Lower bounds from smaller clusters, for ⁹Be p̄ K⁻ μ⁻

Four point charges move in continuous three-dimensional space, with H = Σ pᵢ²/2mᵢ + Σᵢ<ⱼ qᵢqⱼ/rᵢⱼ and ħ = 1. Particles 1 to 4 are ⁹Be, p̄, K⁻, μ⁻, with charges +4, −1, −1, −1 and masses 79.43, 8.88, 4.672, 1 in muon masses, so that energies are in muonic hartree. Only Coulomb forces act, and nothing decays. E is the bottom of the spectrum, at zero total momentum. Labels such as 12 name groups of particles. Bound E by splitting H.

Bounds are rounded outwards (lower ones down, upper ones up). Gaps, and percentages of them, come from the printed numbers.

If H is split into pieces, E is at least the sum of their ground energies. An attraction −g/r with kinetic energy νk²/2, where the momentum k is conjugate to the separation, has the ground energy −g²/(2ν). An isolated pair has ν = 1/mᵢ + 1/mⱼ:
attracting pairs | g | ν | energy alone
12 | 4 | 1/79.43 + 1/8.88 | −63.90
13 | 4 | 1/79.43 + 1/4.672 | −35.30
14 | 4 | 1/79.43 + 1 | −7.901

Drop the repulsions (23, 24, 34) and divide each particle's kinetic energy equally among its attractions. Rounded down, the pairs get ν₁₂ = 0.1168; ν₁₃ = 0.2182; ν₁₄ = 1.004, so E ≥ −½[16/0.1168 + 16/0.2182 + 16/1.004] ≥ −113.13. Better, particle 1 gives all to 12. Then ν₁₂ = 0.1252; ν₁₃ = 0.2140; ν₁₄ = 1, and E ≥ −½[16/0.1252 + 16/0.2140 + 16/1] ≥ −109.29.

At zero total momentum p₁ can be eliminated, and any combination Σcₙpₙ with cⱼ − cᵢ = 1 (and c₁ = 0) is conjugate to the separation of i and j. A semidefinite program picks
k₁₂ = p₂ + 0.06p₃ + 0.09p₄, ν₁₂ = 0.1243
k₁₃ = 0.02p₂ + p₃ + 0.04p₄, ν₁₃ = 0.224
k₁₄ = p₄, ν₁₄ = 1.005
To three decimals, Σνk² is 0.124p₂² + 0.224p₃² + 1.006p₄² + 0.024p₂·p₃ + 0.023p₂·p₄ + 0.019p₃·p₄, and twice the kinetic energy is 0.125p₂² + 0.227p₃² + 1.013p₄² + 0.025p₂·p₃ + 0.025p₂·p₄ + 0.025p₃·p₄. Unrounded, the latter minus the former is positive semidefinite. So E ≥ −½[16/0.1243 + 16/0.224 + 16/1.005] ≥ −108.04.

A triple can also keep part of a repulsion. Each takes a positive part of the kinetic form, which fixes its three ν (rounded here, with their shares of the isolated values; the rest of each is spent in triples that lack that pair). Its energy is at least inf (hφ)/φ for its Hamiltonian h and any φ > 0 (Barta). Here log φ is a polynomial of 255 terms in compactified distances, and Bernstein expansions verify the infimum. With optimized shares:
123: potential −3.72/r₁₂ − 3.68/r₁₃ + 1/r₂₃, with ν₁₂ = 0.1163 (93%), ν₁₃ = 0.2066 (91%), ν₂₃ = 0.2978 (91%). Its pair 12 alone would have −59.49, and the triple is above −79.405.
124: potential −0.28/r₁₂ − 1.36/r₁₄ + 1/r₂₄, with ν₁₂ = 0.008891 (7.1%), ν₁₄ = 0.193974 (19%), ν₂₄ = 0.186425 (17%). Its pair 14 alone would have −4.768, and the triple is above −4.943.
134: potential −0.32/r₁₃ − 2.64/r₁₄ + 1/r₃₄, with ν₁₃ = 0.02007 (8.9%), ν₁₄ = 0.81814 (81%), ν₃₄ = 0.83057 (68%). Its pair 14 alone would have −4.259, and the triple is above −4.443.
So E ≥ −79.405 − 4.943 − 4.443 ≥ −88.80.

From above, 200 correlated Gaussians give E ≤ −88.24, in ball arithmetic. Relative to that energy:
pieces | E ≥ | gap | seconds
pairs, equal shares | −113.13 | 28% | –
pairs, tuned shares | −109.29 | 24% | –
pairs, mixed momenta | −108.04 | 22% | 0.03
triples | −88.80 | 0.63% | 68
Thus −88.80 ≤ E ≤ −88.24, from the row for triples. Triples close 97% of the gap that pairs leave.

The rest is uncertified. The triples' own trial energies add up to −88.27, so up to about 95% of their gap comes from bounding them, and the rest from the splitting. With the repulsions dropped, the best triples would give about −107. In the Gaussian state the repulsion is 12.0 (23), 2.07 (24) and 2.01 (34), or 81% of the pairs' gap of 19.80. Each triple's mean in that state exceeds its bound. The last column is the loss, relative to |E|, of the best splitting without that triple and its copies.
triple | mean | excess, over all copies | loss without it
123 | −79.240 | 0.165 | 15%
124 | −4.753 | 0.190 | 2.9%
134 | −4.247 | 0.196 | 2.7%

The relaxations' optimal ⟨1/r⟩, beside the Gaussian state's:
pairs | coupling | pairs' optimum | triples' optimum | Gaussians
12 | −4 | 32.2 | 31 | 31.1
13 | −4 | 17.9 | 15 | 15.0
14 | −4 | 3.98 | 2.1 | 2.09
23 | +1 | dropped | 12 | 12.0
24 | +1 | dropped | 2.1 | 2.07
34 | +1 | dropped | 2.0 | 2.01